Weighted Anderson clusters for the spin-(1, ½) Heisenberg asymmetric sawtooth chain

Each cell n ∈ ℤ has spins aₙ and bₙ of lengths 1 and ½ (ħ = 1), and

H = Σₙ [aₙ·bₙ + 0.25 bₙ·aₙ₊₁ + 0.5 aₙ·aₙ₊₁].

Bound the ground-state energy per cell, e, by sharing each coupling among its copies in a finite cluster, equally and then optimally.

Gaps come from the printed, rounded bounds.

If the translates of K add up to H, then e is at least K's lowest level. All bounds are verified and rounded outwards. On the consecutive sites a₁, b₁, a₂, equal shares give

K = a₁·b₁ + (1/4) b₁·a₂ + (1/2) a₁·a₂.

For total spin ½, with a₁ + b₁ of length ½ or 3/2, the matrix is [[−19/12, −√2/12], [−√2/12, −13/24]]. The sectors of K begin at −(17 + √73)/16 ≈ −1.597 for total spin ½ (2 multiplets), −0.75 for 3/2 (2) and 1.125 for 5/2 (1). So e ≥ −1.597.

On the consecutive sites a₁, b₁, a₂, b₂, a₃ (written a₁…a₃), equal shares give

K = (1/2) (a₁·b₁ + a₂·b₂) + (1/8) (b₁·a₂ + b₂·a₃) + (1/4) (a₁·a₂ + a₂·a₃).

The sectors of K begin at −1.232 for total spin 0 (4 multiplets), −1.441 for 1 (9), −0.895 for 2 (8), −0.054 for 3 (4) and 1.125 for 4 (1). So e ≥ −1.441.

The lowest multiplet has ⟨a₁·b₁⟩ = −0.99 and ⟨a₂·b₂⟩ = −0.94; ⟨b₁·a₂⟩ = 0.31 and ⟨b₂·a₃⟩ = 0.43; ⟨a₁·a₂⟩ = −1.04 and ⟨a₂·a₃⟩ = −1.23. To first order, moving part of a positive coupling to a copy with a higher mean raises the level. Optimizing and rounding gives

K = 0.25 a₁·b₁ + 0.75 a₂·b₂ + 0.05 b₁·a₂ + 0.2 b₂·a₃ + 0.25 a₁·a₂ + 0.25 a₂·a₃.

The sectors of K begin at −1.232 for total spin 0, −1.432 for 1, −1.134 for 2, −0.364 for 3 and 1.125 for 4. So e ≥ −1.432.

Matrix-product states of bond dimension χ give e ≤ −1.290 (χ = 2), −1.364 (χ = 4), −1.375 (χ = 8) and −1.377 (χ = 16 to 48). For 10 of the 16 clusters tried, picked by their results, the table has the lower bound with equal shares, that level's total spin, and the bound with optimized shares. A gap is the distance to −1.377 as a fraction of |e| ≈ 1.377.

cluster | spins | states | equal shares | total spin | gap | optimized | gap | time
a₁b₁a₂ | 3 | 18 | −1.597 | ½ | 16% | −1.597 | 16% | 0.01 s
a₁…b₂ | 4 | 36 | −1.597 | 0 | 16% | −1.597 | 16% | 0.01 s
a₁…a₃ | 5 | 108 | −1.441 | 1 | 4.6% | −1.432 | 4.0% | 0.03 s
a₁…b₃ | 6 | 216 | −1.440 | ½ | 4.6% | −1.424 | 3.4% | 0.03 s
a₁…a₄ | 7 | 648 | −1.447 | ½ | 5.1% | −1.418 | 3.0% | 0.07 s
a₁…b₄ | 8 | 1296 | −1.450 | 0 | 5.3% | −1.418 | 3.0% | 0.2 s
b₁…b₅ | 9 | 2592 | −1.485 | ½ | 7.8% | −1.413 | 2.6% | 0.3 s
a₁…a₅ | 9 | 3888 | −1.416 | 1 | 2.8% | −1.398 | 1.5% | 0.4 s
a₁…b₅ | 10 | 7776 | −1.414 | ½ | 2.7% | −1.396 | 1.4% | 0.6 s
b₁…b₆ | 11 | 15552 | −1.463 | 0 | 6.2% | −1.396 | 1.4% | 2 s

So −1.396 ≤ e ≤ −1.377. The lower bound comes from the row b₁…b₆, whose shares are listed below. The cluster b₁…b₅, which cuts a₁·b₁, a₁·a₂ on the left and b₅·a₆, a₅·a₆ on the right, leaves an optimized gap of 0.036, which is 1.7 times the 0.021 of a₁…a₅, which cuts b₀·a₁, a₀·a₁ on the left and a₅·b₅, a₅·a₆ on the right. On b₁…b₅ optimizing gains 0.072. With the rest kept equal, reweighting aₙ·bₙ alone recovers 8% of the unrounded gain; bₙ·aₙ₊₁ alone, 71%; aₙ·aₙ₊₁ alone, 13% (separate gains need not add up).

On b₁…b₆, the rounded shares below, listed from left to right, prove e ≥ −1.396. At the optimum, some state of the lowest level gives all copies of a term one mean. The means are uncertified.

term | copies' means at equal shares | new shares | common mean at the optimum | trial state
aₙ·bₙ | −0.98, −0.93, −0.96, −0.93, −0.99 | 0.08, 0.29, 0.36, 0.23, 0.04 | −0.970 | −0.969
bₙ·aₙ₊₁ | −0.73, 0.35, 0.36, 0.33, 0.39 | −0.02, 0.02, 0.08, 0.11, 0.06 | 0.323 | 0.315
aₙ·aₙ₊₁ | −1.06, −1.09, −0.90, −1.27 | 0.08, 0.17, 0.17, 0.08 | −1.012 | −0.975

Periodic rings have the uncertified energies per cell −1.4169 for 4 cells (below [−1.396, −1.377]), −1.3251 for 5 (above) and −1.3938 for 6 (inside).

With coupling J on aₙ·aₙ₊₁, the cluster a₁…a₃ has these rounded best shares. The upper bounds use χ ≤ 16.

J | equal-share bound | shares of aₙ·bₙ | bₙ·aₙ₊₁ | aₙ·aₙ₊₁ | e ≥ | e ≤
0.25 | −1.177 | 0.2, 0.8 | 0.1, 0.15 | 0.12, 0.13 | −1.176 | −1.150
0.75 | −1.742 | 0.25, 0.75 | 0, 0.25 | 0.375, 0.375 | −1.717 | −1.634
1 | −2.068 | 0.25, 0.75 | 0, 0.25 | 0.5, 0.5 | −2.026 | −1.915
1.5 | −2.760 | 0, 1 | −0.25, 0.5 | 0.75, 0.75 | −2.690 | −2.521